When does the tail 1/r⁴ − 1/r⁸ outside a hard core first bind in the s wave? Pointwise and averaged bounds

Take H = −∇² − g v(r) (ħ = 1, mass ½) in the continuum in three dimensions, with v(r) = 1/r⁴ − 1/r⁸ outside a hard core at r = 1, where the wavefunction vanishes. Bound states with ℓ = 0 appear at g = g₁, g₂, …. Write the radial function at zero energy as f/r, and bound g₁ by iterating from f₀ = 1. Compare the start 1 − 1/r, and the case of ℓ = 1.

Bounds are rounded outwards (lower ones down, upper ones up), and Temple's parameter ρ is rounded down. Errors and gaps come from the printed numbers.

Let h = Gf be the bounded solution of −h″ = v f with h(1) = 0. G has a positive kernel and eigenvalues 1/gⱼ, so g₁ lies between the extremes of f/Gf for any positive f (Collatz–Wielandt). Put fₙ₊₁ = Gfₙ.

v f₀ = 1/r⁴ − 1/r⁸
f₁ = 1/7 − 1/(6r²) + 1/(42r⁶)
f₀/f₁ has its minimum 1/(1/7) = 7 at r = ∞, and diverges at r = 1. Indeed f₀ − 7f₁ = z²(7 − z⁴)/6 ≥ 0, with z = 1/r.
v f₁ = 1/(7r⁴) − 1/(6r⁶) − 1/(7r⁸) + 4/(21r¹⁰) − 1/(42r¹⁴)
f₂ = 5011/343980 − 1/(42r²) + 1/(120r⁴) + 1/(294r⁶) − 1/(378r⁸) + 1/(6552r¹²)
f₁/f₂ has its minimum (1/7)/(5011/343980) = 49140/5011 ≈ 9.8064 at r = ∞, and has its maximum, from the slopes, (4/21)/(1136/85995) = 4095/284 ≈ 14.419 at r = 1. Indeed f₁ − (49140/5011)f₂ = z²(1 − z²)(2009 − 448z² − 735z⁴ + 45z⁶ + 45z⁸)/30066 ≥ 0, with z = 1/r. Then f₃ and f₄ are found in the same way, but not written out.

G is symmetric, so aᵢ₊ⱼ = ∫₁^∞ v fᵢ fⱼ dr depends only on i + j, and each aₖ/aₖ₊₁ is a Rayleigh quotient above g₁.
a₀ = 1/3 − 1/7 = 4/21 ≈ 0.1904762
a₁ = 1/21 − 1/30 − 1/49 + 4/189 − 1/546 = 1136/85995 ≈ 0.01321007, a₀/a₁ = 4095/284 ≈ 14.41901
a₂ = 144128/125810685 ≈ 0.001145594, a₁/a₂ = 103873/9008 ≈ 11.53119
a₃ ≈ 0.000102615635, a₂/a₃ = 23515947/2106421 ≈ 11.16393
a₄ ≈ 9.25096528×10⁻⁶, a₃/a₄ ≈ 11.09242

Temple's inequality needs a number ρ ≤ g₂. Here Tr G = ∫₁^∞ r v (1 − 1/r) dr = 1/7 ≈ 0.14286, so g₁ ≤ a₁/a₂ ≤ 11.54 gives g₂ ≥ 1/(1/7 − 1/11.54) ≥ 17.7. With ρ = 17.7, g₁ ≥ (ρaₖ₊₁ − aₖ)/(ρaₖ₊₂ − aₖ₊₁) if the numerator is positive, and k = 0 gives about 0.0433421/0.00706695. The row for fₙ gives the extremes of fₙ₋₁/fₙ, and then Temple's lower and Rayleigh's upper bound from the unrounded moments up to a₂ₙ, each pair with its relative gap.

iterate | least ratio | greatest | gap/g₁ | Temple | Rayleigh | gap/g₁
f₁ | 7.0 | none | open | 6.1 | 11.54 | 49%
f₂ | 9.8 | 14.5 | 42% | 10.972 | 11.093 | 1.1%
f₃ | 10.72 | 11.54 | 7.4% | 11.0674 | 11.0734 | 0.054%
f₄ | 10.984 | 11.164 | 1.6% | 11.07203 | 11.072351 | 0.0029%

A validated node count gives 11.0722943 < g₁ < 11.0722944, and g₂ ≈ 47.68. Measured from the middle of that interval, the last step divided the least ratio's error by 4.0 and Rayleigh's by 20. Knowing g₂ ≥ 47.6 would raise Temple's bound at f₂ to 11.0706, and cut its error from 0.91% to 0.015%.

Starting instead from f₀ = 1 − 1/r:
v f₀ = 1/r⁴ − 1/r⁵ − 1/r⁸ + 1/r⁹
f₁ = 13/168 − 1/(6r²) + 1/(12r³) + 1/(42r⁶) − 1/(56r⁷)
f₀/f₁ has an interior minimum just above 10.69 at r ≈ 2.4, and has its maximum, from the slopes, 1/(11/168) = 168/11 ≈ 15.273 at r = 1.
v f₁ = 13/(168r⁴) − 1/(6r⁶) + 1/(12r⁷) − 13/(168r⁸) + 4/(21r¹⁰) − 17/(168r¹¹) − 1/(42r¹⁴) + 1/(56r¹⁵)
f₂ = 599/85995 − 13/(1008r²) + 1/(120r⁴) − 1/(360r⁵) + 13/(7056r⁶) − 1/(378r⁸) + 17/(15120r⁹) + 1/(6552r¹²) − 1/(10192r¹³)
f₁/f₂ has an interior minimum just above 11.014 at r ≈ 2.8, and has its maximum, from the slopes, (11/168)/(3979/687960) = 45045/3979 ≈ 11.321 at r = 1.
a₀ = 1/3 − 1/2 + 1/5 − 1/7 + 1/4 − 1/9 = 37/1260 ≈ 0.02936508
a₁ = 160183/60540480 ≈ 0.002645883, a₀/a₁ = 1777776/160183 ≈ 11.09841
a₂ ≈ 0.0002388941, a₁/a₂ ≈ 11.07555
So a₁/a₂ gives g₁ ≤ 11.0756, an error of 0.030% instead of 4.2%, and f₁/f₂ lies between 11.014 and 11.33, a gap of 2.9% instead of 42%.

For ℓ = 1, the radial function is f/r², −h″ + 2h′/r = v f with h(1) = 0, and aᵢ₊ⱼ = ∫₁^∞ v fᵢ fⱼ dr/r². From f₀ = 1:
v f₀ = 1/r⁴ − 1/r⁸
f₁ = 11/135 − 1/(10r²) + 1/(54r⁶)
f₀/f₁ has its minimum 1/(11/135) = 135/11 ≈ 12.273 at r = ∞, and diverges at r = 1. Indeed f₀ − (135/11)f₁ = z²(27 − 5z⁴)/22 ≥ 0, with z = 1/r.
v f₁ = 11/(135r⁴) − 1/(10r⁶) − 11/(135r⁸) + 16/(135r¹⁰) − 1/(54r¹⁴)
f₂ = 24203/5613300 − 11/(1350r²) + 1/(280r⁴) + 11/(7290r⁶) − 2/(1485r⁸) + 1/(9720r¹²)
f₁/f₂ has its minimum (11/135)/(24203/5613300) = 457380/24203 ≈ 18.898 at r = ∞, and has its maximum, from the slopes, (4/45)/(1168/467775) = 10395/292 ≈ 35.599 at r = 1. Indeed f₁ − (457380/24203)f₂ = z²(1 − z²)(23517 − 5886z² − 10241z⁴ + 847z⁶ + 847z⁸)/435654 ≥ 0, with z = 1/r.
a₀ = 1/5 − 1/9 = 4/45 ≈ 0.08888889
a₁ = 11/675 − 1/70 − 11/1215 + 16/1485 − 1/810 = 1168/467775 ≈ 0.002496927, a₀/a₁ = 10395/292 ≈ 35.59932
a₂ = 121088/1268733375 ≈ 0.00009544007, a₁/a₂ = 2177955/83248 ≈ 26.16225
a₃ ≈ 3.871869×10⁻⁶, a₂/a₃ ≈ 24.64961
a₄ ≈ 1.595973×10⁻⁷, a₃/a₄ ≈ 24.26024
Tr G² = 5569/2806650 ≈ 0.0019842 and g₁ ≤ a₁/a₂ ≤ 26.17 allow ρ = 43.6. Temple's quotient at f₂ is about 0.0000733734/(3.08657×10⁻⁶), so the moments give 23.77 ≤ g₁ ≤ 24.27, while f₁/f₂ lies between 18.8 and 35.6. These gaps are 2.1% and 70% of the node count's g₁ ≈ 24.09.